The Ising ferromagnet in a field on the square–hexagon–dodecagon lattice, from its Lee–Yang zeros

The infinite square–hexagon–dodecagon lattice has sites A to L in each cell (r₁,r₂). The bonds are A–B, A–C, A–L(0,−1), B–D, B–K(1,−1), C–D, C–E, D–F, E–G, E–H, F–I, F–J, G–J(−1,0), G–K, H–I, H–K, I–L, J–L and their translates, where a bare letter means cell 0. Relative to all spins up, each bond of unlike spins has weight u = e^(−2βJ) = 1/3, and each down spin z = e^(−2βh) = 1/2. Bound p = lim (ln Z)/N per site.

Bounds, including that on the zeros' angle, are rounded outwards (lower ones down, upper ones up). Gaps come from the printed numbers.

By Lee and Yang all zeros lie at z = e^(iθ), so p is the mean of g(x) = ½ ln(1/4 + (1/2)x) over x = 2 − 2cos θ in [0, 4], and g's derivatives alternate in sign. The cluster expansion p = Σ bₖzᵏ gives cₖ = ⟨cos kθ⟩ = −k bₖ, and then ⟨x⟩ = 2 − 2c₁, ⟨x²⟩ = 6 − 8c₁ + 2c₂, and so on.

A cell has twelve sites of coordination 3, 18 bonds, no triangles and three four-rings. Expanding the density of down spins on Weitz's tree of self-avoiding walks gives:
b₁ = u³, so c₁ = −1/27
b₂ = (3/2)u⁴ − 2u⁶, so c₂ = −23/729
b₃ = 3u⁵ − 9u⁷ + (19/3)u⁹, so c₃ ≈ −0.02566
b₄ = (1/4)u⁴ + 6u⁶ − (129/4)u⁸ + 50u¹⁰ − (97/4)u¹², so c₄ ≈ −0.02881
b₅ = u⁵ + 11u⁷ − 103u⁹ + 266u¹¹ − 278u¹³ + (516/5)u¹⁵, so c₅ ≈ −0.02623
b₆ = (11/3)u⁶ + (29/2)u⁸ − 300u¹⁰ + (7027/6)u¹² − 1981u¹⁴ + (3123/2)u¹⁶ − 470u¹⁸, so c₆ ≈ −0.02390
The next cₖ are about −0.0216, −0.0235, −0.0226, −0.0231, −0.0215, −0.0210, −0.0195, −0.0190.

For k = 0, 1, …, the moments mₖ = ⟨xᵏ⟩ begin 1, 56/27, 4544/729, 409088/19683, then about 72.7342, 261.769. The means of (4 − x)xᵏ begin 52/27, 1504/729, 81664/19683, 5527552/531441, then about 29.1680. These means, and the rules and series below, use the unrounded cₖ.

A Gauss, Radau or Lobatto rule replaces the spectrum by a few weighted nodes with the same moments up to order K, fixing none, one or both ends of x's range as nodes. The others are the roots of a polynomial that is orthogonal under the weight which vanishes at those ends. The rule integrates a Hermite interpolant of g, whose remainder has one sign, so rules with a node at 0 give lower bounds and the others upper bounds.
K = 1: Lobatto gives (13/27) g(0) + (14/27) g(4) ≈ −0.334 + 0.210, so p ≥ −0.124.
   Gauss gives g(56/27), so p ≤ 0.127.
K = 2: Radau gives (22/71) g(0) + (49/71) g(568/189) ≈ −0.2148 + 0.1936, so p ≥ −0.022.
   Radau gives (169/257) g(376/351) + (88/257) g(4) ≈ −0.079 + 0.139, so p ≤ 0.060.
K = 3: Lobatto gives (646/2871) g(0) + 0.5158 g(2.011) + 0.2592 g(4) ≈ −0.1560 + 0.0587 + 0.1051, so p ≥ 0.007.
   Gauss, from the roots of 2673x² − 10872x + 5888, gives 0.48547 g(0.64333) + 0.5145 g(3.424) ≈ −0.1357 + 0.1734, so p ≤ 0.038.
K = 4: Radau, from the roots of 5589x² − 27990x + 28112, gives (306/1757) g(0) + 0.41016 g(1.390) + 0.41568 g(3.618) ≈ −0.121 − 0.012 + 0.150, so p ≥ 0.017.
   Radau, from the roots of 4617x² − 14184x + 5248, gives 0.38315 g(0.4303) + 0.41099 g(2.642) + (288/1399) g(4) ≈ −0.1466 + 0.0928 + 0.0835, so p ≤ 0.030.
K = 5: Lobatto, from the roots of 4573017x² − 18340236x + 13828064, gives 0.1404 g(0) + 0.3404 g(1.007) + 0.3467 g(3.004) + 0.1725 g(4) ≈ −0.0973 − 0.0482 + 0.0972 + 0.0699, so p ≥ 0.0216.
   Gauss, from the roots of 9034497x³ − 54853848x² + 84523968x − 21165568, gives 0.315140 g(0.309350) + 0.340427 g(2.02805) + 0.344433 g(3.73420) ≈ −0.1425 + 0.0399 + 0.1292, so p ≤ 0.0266.

Gaps are relative to the last row's midpoint, p ≈ 0.0243, and some odd K are skipped.
K | p ≥ | p ≤ | gap/p
6 | 0.0231 | 0.0253 | 9.1%
7 | 0.02376 | 0.02468 | 3.8%
8 | 0.02403 | 0.02444 | 1.7%
10 | 0.024207 | 0.024290 | 0.34%
12 | 0.024242 | 0.024261 | 0.078%
14 | 0.0242501 | 0.0242539 | 0.016%
These rules and 14 exact moments took 0.3 s. Up to K = 2 the lower rules don't beat the trivial p ≥ 0. The cluster expansion begins 1/54 + 23/5832 + 505/472392 + 15311/34012224 ≈ 0.02398. Over a range of z, until the bounds grow wide, K = 8 gives:
z | p ≥ | p ≤
1/10 | 0.003870 | 0.003871
1/4 | 0.010412 | 0.010414
1/2 | 0.02403 | 0.02444

The magnetization is M = ⟨(3/4)/(1/4 + (1/2)x)⟩. That function's derivatives have the opposite signs, so the K = 14 rules swap sides and give 0.93404 ≤ M ≤ 0.93416. The lowest node of the upper rule for p, x = 0.0620, proves that zeros come within 0.250 radians of z = 1.